Rabi model with a Kerr term: bounds on ⟨a†a⟩

A doublet (σz = ±1, σ₊ = σ₋† = |↑⟩⟨↓|) couples to an untruncated oscillator a. In units of a's quantum,
H = a†a + 0.5σz + 0.25a†²a² + 0.8(a + a†)(σ₊ + σ₋).
Enclose ⟨a†a⟩ in the lowest of the states that H connects to |0,↓⟩ (no quanta).

Bounds are rounded outwards (lower ones down, upper ones up), and pivots are rounded down. Widths come from the printed numbers.

aσ₊ annihilates |0,↓⟩, and a†σ₊ and a†σ₋ alternately generate |0,↓⟩, |1,↑⟩, |2,↓⟩, |3,↑⟩, |4,↓⟩, …. In this chain d(n) = ⟨n|H|n⟩ and β(n) = ⟨n−1|H|n⟩², counting sites from 0.
|2j,↓⟩: d(2j) = 2j − 0.5 + 0.25(2j)(2j−1) = j² + 1.5j − 0.5, β(2j) = 0.64(2j).
|2j+1,↑⟩: d(2j+1) = (2j+1) + 0.5 + 0.25(2j+1)(2j) = j² + 2.5j + 1.5, β(2j+1) = 0.64(2j+1).
Thus d = −0.5, 1.5, 2, 5, 6.5, 10.5, 13, 18, … and β = 0, 0.64, 1.28, 1.92, 2.56, 3.2, 3.84, 4.48, ….

The lowest state is a trial state for H + εa†a, whose lowest level therefore obeys E(ε) ≤ E(0) + ε⟨a†a⟩. So E(0) is needed from above, and E(±ε) from below. The state ψ = (100, −44, 20, −5, 1) has Σψ² = 12362 and Σdψ² = −5000 + 2904 + 800 + 125 + 6.5 = −1164.5, and the links subtract 2(4400√0.64 + 880√1.28 + 100√1.92 + 5√2.56) ≥ 9324.3, so ⟨H⟩ ≤ (−1164.5 − 9324.3)/12362 ≤ −0.8484. Its own value of a†a, (1936 + 800 + 75 + 4)/12362 ≈ 0.228, is no bound.

For ε = 0.05, d(2j) = j² + 1.6j − 0.5 and d(2j+1) = j² + 2.6j + 1.55. For any weight q > 0, a link can lower the energy by at most qψ(n)² + (β/q)ψ(n−1)², by a completed square. So H ≥ diag R, with R(n) = d(n) − q(n) − β(n+1)/q(n+1) and q(0) = 0. The weights q(2j) = 1.6(2j) and q(2j+1) = 1.6(2j+1) give
R(2j) = j² + 1.6j − 0.5 − 1.6(2j) − 0.4 = j² − 1.6j − 0.9,
R(2j+1) = j² + 2.6j + 1.55 − 1.6(2j+1) − 0.4 = j² − 0.6j − 0.45.
Beyond site 4, R(n) ≥ R(5) = 2.35 ≥ x = −0.8379, so there the pivots of H − x, eliminated inwards by p(n) = d(n) − x − β(n+1)/p(n+1), are at least q(n). From q(5) = 8, rounding down:
p(4): 7.5379 − 3.2/8 → 7.1379
p(3): 5.9879 − 2.56/7.1379 → 5.6292
p(2): 2.9379 − 1.92/5.6292 → 2.5968
p(1): 2.3879 − 1.28/2.5968 → 1.8949
p(0): 0.3379 − 0.64/1.8949 → 0.0001
All are positive, so E(0.05) ≥ −0.8379.

For ε = −0.05, d(2j) = j² + 1.4j − 0.5 and d(2j+1) = j² + 2.4j + 1.45. The same q gives R(2j) = j² − 1.8j − 0.9 and R(2j+1) = j² − 0.8j − 0.55. Beyond site 4, R(n) ≥ R(5) = 1.85 ≥ x = −0.8603, and from q(5) = 8:
p(4): 7.1603 − 3.2/8 → 6.7603
p(3): 5.7103 − 2.56/6.7603 → 5.3316
p(2): 2.7603 − 1.92/5.3316 → 2.4001
p(1): 2.3103 − 1.28/2.4001 → 1.7769
p(0): 0.3603 − 0.64/1.7769 → 0.0001
So E(−0.05) ≥ −0.8603.

Hence ⟨a†a⟩ ≥ (−0.8379 + 0.8484)/0.05 = 0.21 and ⟨a†a⟩ ≤ (−0.8484 + 0.8603)/0.05 = 0.238. With more digits in the energies, and ⟨a†a⟩ ≈ 0.224 as the scale:
last site kept | ε | lower | upper | width/⟨a†a⟩
2 | ±0.1 | 0.09 | 0.36 | 1.2
2 | ±0.01 | −0.90 | 1.35 | 10
2 | ±0.001 | −11.0 | 11.5 | 100
4 | ±0.1 | 0.207 | 0.243 | 0.16
4 | ±0.01 | 0.218 | 0.230 | 0.054
4 | ±0.001 | 0.183 | 0.265 | 0.37
7 | ±0.1 | 0.208 | 0.243 | 0.16
7 | ±0.01 | 0.2221 | 0.2256 | 0.016
7 | ±0.001 | 0.22367 | 0.22401 | 0.0015

The curvature −E″(0) ≈ 0.34 adds about 0.34|ε| to the width at small ε, while errors in the energies are divided by |ε|. From the row with last site 7 and ε = ±0.001, 0.22367 ≤ ⟨a†a⟩ ≤ 0.22401.